A sum of squares for the cluster model in a field on an infinite decorated chain of three sites per cell

Each site has a spin ½ with Pauli matrices X, Y, Z, and a string is a product of these. H is the sum of h over all shifts of the site numbers by multiples of 3. Enclose the ground-state energy per cell, e₀, for
  (a) h = −Z₂Z₃X₄Z₅ − Z₁X₂Z₃Z₄Z₆ − Z₂Z₅X₆Z₇ − 3Y₁ − Y₂ − 3Y₃
  (b) h = −3Z₂Z₃X₄Z₅ − Z₁X₂Z₃Z₄Z₆ − Z₂Z₅X₆Z₇ − 3Y₁ − Y₂ − 2Y₃

Bounds are rounded outwards (lower ones down, upper ones up). Unless stated otherwise, percentages come from the rounded numbers as printed.

(a) Giving each term its own lowest eigenvalue, e₀ ≥ −10. The aim is to write the energy as a constant plus squares A†A, whose means cannot be negative. H is unchanged by shifts. Average the ground state over them, and write ≃ between operators that then have equal means. In A†A, two strings with real coefficients leave a cross term only if they commute, and a relative factor i reverses that. Take
  A₁ = 6 − 2Z₂Z₅X₆Z₇ − Z₅Z₆X₇Z₈ − 5Y₇
    A₁² = 66 − 24Z₂Z₅X₆Z₇ − 12Z₅Z₆X₇Z₈ − 60Y₇ + 4Z₂Y₆Y₇Z₈ ≃ 66 − 24Z₂Z₅X₆Z₇ − 12Z₂Z₃X₄Z₅ − 60Y₁ + 4Z₂Y₆Y₇Z₈
  A₂ = 6Z₂Z₅X₆Z₇ − Z₅Z₆X₇Z₈ + 6iX₂Z₅X₆Z₇
    A₂†A₂ = 73 − 12Z₂Y₆Y₇Z₈ − 72Y₂
  A₃ = 6 − 2Z₁X₂Z₃Z₄Z₆ − Z₅Z₆X₇Z₈ − 6Y₆
    A₃² = 77 − 24Z₁X₂Z₃Z₄Z₆ − 12Z₅Z₆X₇Z₈ − 72Y₆ + 4Z₁X₂Z₃Z₄Z₅X₇Z₈ ≃ 77 − 24Z₁X₂Z₃Z₄Z₆ − 12Z₂Z₃X₄Z₅ − 72Y₃ + 4Z₁X₂Z₃Z₄Z₅X₇Z₈
  A₄ = Z₁X₂Z₃Z₄Z₆ − 3Z₅Z₆X₇Z₈ + 3iZ₅Z₆Z₇Z₈
    A₄†A₄ = 19 − 6Z₁X₂Z₃Z₄Z₅X₇Z₈ − 18Y₇ ≃ 19 − 6Z₁X₂Z₃Z₄Z₅X₇Z₈ − 18Y₁
Let W = 3A₁² + A₂†A₂ + 3A₃² + 2A₄†A₄, and compare it with the energy term by term:
operator | coefficient in W | in 72h
Z₂Z₃X₄Z₅ | 3·(−12) + 3·(−12) = −72 | −72
Z₁X₂Z₃Z₄Z₆ | 3·(−24) = −72 | −72
Z₂Z₅X₆Z₇ | 3·(−24) = −72 | −72
Y₁ | 3·(−60) + 2·(−18) = −216 | −216
Y₂ | −72 | −72
Y₃ | 3·(−72) = −216 | −216
Z₂Y₆Y₇Z₈ | 3·4 − 12 = 0 | 0
Z₁X₂Z₃Z₄Z₅X₇Z₈ | 3·4 + 2·(−6) = 0 | 0
1 | 3·66 + 73 + 3·77 + 2·19 = 540 | 0
So 72h ≃ W − 540. As ⟨W⟩ ≥ 0, e₀ ≥ −15/2 = −7.5.

For an upper bound, take the state with Y₁ = Y₂ = Y₃ = 1, repeated every three sites. Only products of the fixed strings have nonzero means, so ⟨Z₂Z₃X₄Z₅⟩ = ⟨Z₁X₂Z₃Z₄Z₆⟩ = ⟨Z₂Z₅X₆Z₇⟩ = 0. This gives ⟨h⟩ = −3 − 1 − 3 = −7.

Hence −7.5 ≤ e₀ ≤ −7, a gap of 7.1% of the trial energy's depth below the spectrum's mean (at 0). A ring of 12 sites gives −7.173 (uncertified). Of the unrounded lower bound's slack in that ring, in shares rounded to add up, the squares in turn hold 37%, 11%, 40%, 12%.

(b) Term by term, e₀ ≥ −11. Average as before. Take
  A₁ = 6 − 2Z₂Z₅X₆Z₇ − 3Z₅Z₆X₇Z₈ − 5Y₇ − 2iZ₁X₂Z₃Z₄X₆ + 2iZ₁X₂Z₃X₄Z₆
    A₁†A₁ = 82 − 24Z₂Z₅X₆Z₇ − 36Z₅Z₆X₇Z₈ − 60Y₇ + 12Z₂Y₆Y₇Z₈ − 8Z₁Y₂Z₃Z₄Z₅Z₇ − 12Z₁X₂Z₃Z₄Z₅Y₆X₇Z₈ − 8Y₄Y₆ ≃ 82 − 24Z₂Z₅X₆Z₇ − 36Z₂Z₃X₄Z₅ − 60Y₁ + 12Z₂Y₆Y₇Z₈ − 8Z₁Y₂Z₃Z₄Z₅Z₇ − 12Z₁X₂Z₃Z₄Z₅Y₆X₇Z₈ − 8Y₁Y₃
  A₂ = 10 − 6Z₂Z₃X₄Z₅ − 5Y₄ − 4Y₅
    A₂² = 177 − 120Z₂Z₃X₄Z₅ − 100Y₄ − 80Y₅ + 40Y₄Y₅ ≃ 177 − 120Z₂Z₃X₄Z₅ − 100Y₁ − 80Y₂ + 40Y₁Y₂
  A₃ = 2Z₂Z₅X₆X₇ + 2Z₅Z₆X₇X₈ + 3Z₅Z₆Z₇Z₈
    A₃² = 17 − 12Z₂Y₆Y₇Z₈ − 12Y₇Y₈ ≃ 17 − 12Z₂Y₆Y₇Z₈ − 12Y₁Y₂
  A₄ = 10 − 4Z₁X₂Z₃Z₄Z₆ − Y₄ − 8Y₆ − 2iZ₂Z₅Z₆Z₇ + 3iZ₅X₆X₇Z₈
    A₄†A₄ = 194 − 80Z₁X₂Z₃Z₄Z₆ − 20Y₄ − 160Y₆ + 16Z₁Y₂Z₃Z₄Z₅Z₇ + 24Z₁X₂Z₃Z₄Z₅Y₆X₇Z₈ + 16Y₄Y₆ − 32Z₂Z₅X₆Z₇ − 48Z₅Z₆X₇Z₈ + 12Z₂Y₆Y₇Z₈ ≃ 194 − 80Z₁X₂Z₃Z₄Z₆ − 20Y₁ − 160Y₃ + 16Z₁Y₂Z₃Z₄Z₅Z₇ + 24Z₁X₂Z₃Z₄Z₅Y₆X₇Z₈ + 16Y₁Y₃ − 32Z₂Z₅X₆Z₇ − 48Z₂Z₃X₄Z₅ + 12Z₂Y₆Y₇Z₈
Let W = 2A₁†A₁ + A₂² + 3A₃² + A₄†A₄:
operator | in W | in 80h
Z₂Z₃X₄Z₅ | 2·(−36) − 120 − 48 = −240 | −240
Z₁X₂Z₃Z₄Z₆ | −80 | −80
Z₂Z₅X₆Z₇ | 2·(−24) − 32 = −80 | −80
Y₁ | 2·(−60) − 100 − 20 = −240 | −240
Y₂ | −80 | −80
Y₃ | −160 | −160
Z₂Y₆Y₇Z₈ | 2·12 + 3·(−12) + 12 = 0 | 0
Z₁Y₂Z₃Z₄Z₅Z₇ | 2·(−8) + 16 = 0 | 0
Z₁X₂Z₃Z₄Z₅Y₆X₇Z₈ | 2·(−12) + 24 = 0 | 0
Y₁Y₃ | 2·(−8) + 16 = 0 | 0
Y₁Y₂ | 40 + 3·(−12) = 4 | 0
1 | 2·82 + 177 + 3·17 + 194 = 586 | 0
So 80h ≃ W − 586 − 4Y₁Y₂. As ⟨W⟩ ≥ 0 and no string's mean exceeds 1 in size, e₀ ≥ (−586 − 4)/80 = −59/8 = −7.375.

For an upper bound, start from the state with Y₁ = Y₂ = Y₃ = 1, repeated every three sites. With c = cos θ and s = sin θ, U = exp(iθG/2) has U†PU = cP + i·sPG if P anticommutes with G. Apply U, with all its repeats, for
  G = Z₂Z₃Z₄Z₅, c₁ = 12/13, s₁ = 5/13
Only products of the fixed strings have nonzero means in the starting state, so ⟨Z₂Z₃X₄Z₅⟩ = s₁ = 5/13, ⟨Z₁X₂Z₃Z₄Z₆⟩ = ⟨Z₂Z₅X₆Z₇⟩ = 0, ⟨Y₁⟩ = ⟨Y₃⟩ = c₁ = 12/13, ⟨Y₂⟩ = c₁² = 144/169. This gives ⟨h⟩ = −3·(5/13) − 3·(12/13) − 144/169 − 2·(12/13) = −1119/169 ≤ −6.6213.

Hence −7.375 ≤ e₀ ≤ −6.6213, a gap of 11% of the trial energy's depth below the spectrum's mean (at 0). A ring of 12 sites gives −6.855. The squares hold 25%, 21%, 15%, 36%, and the leftover terms 3%.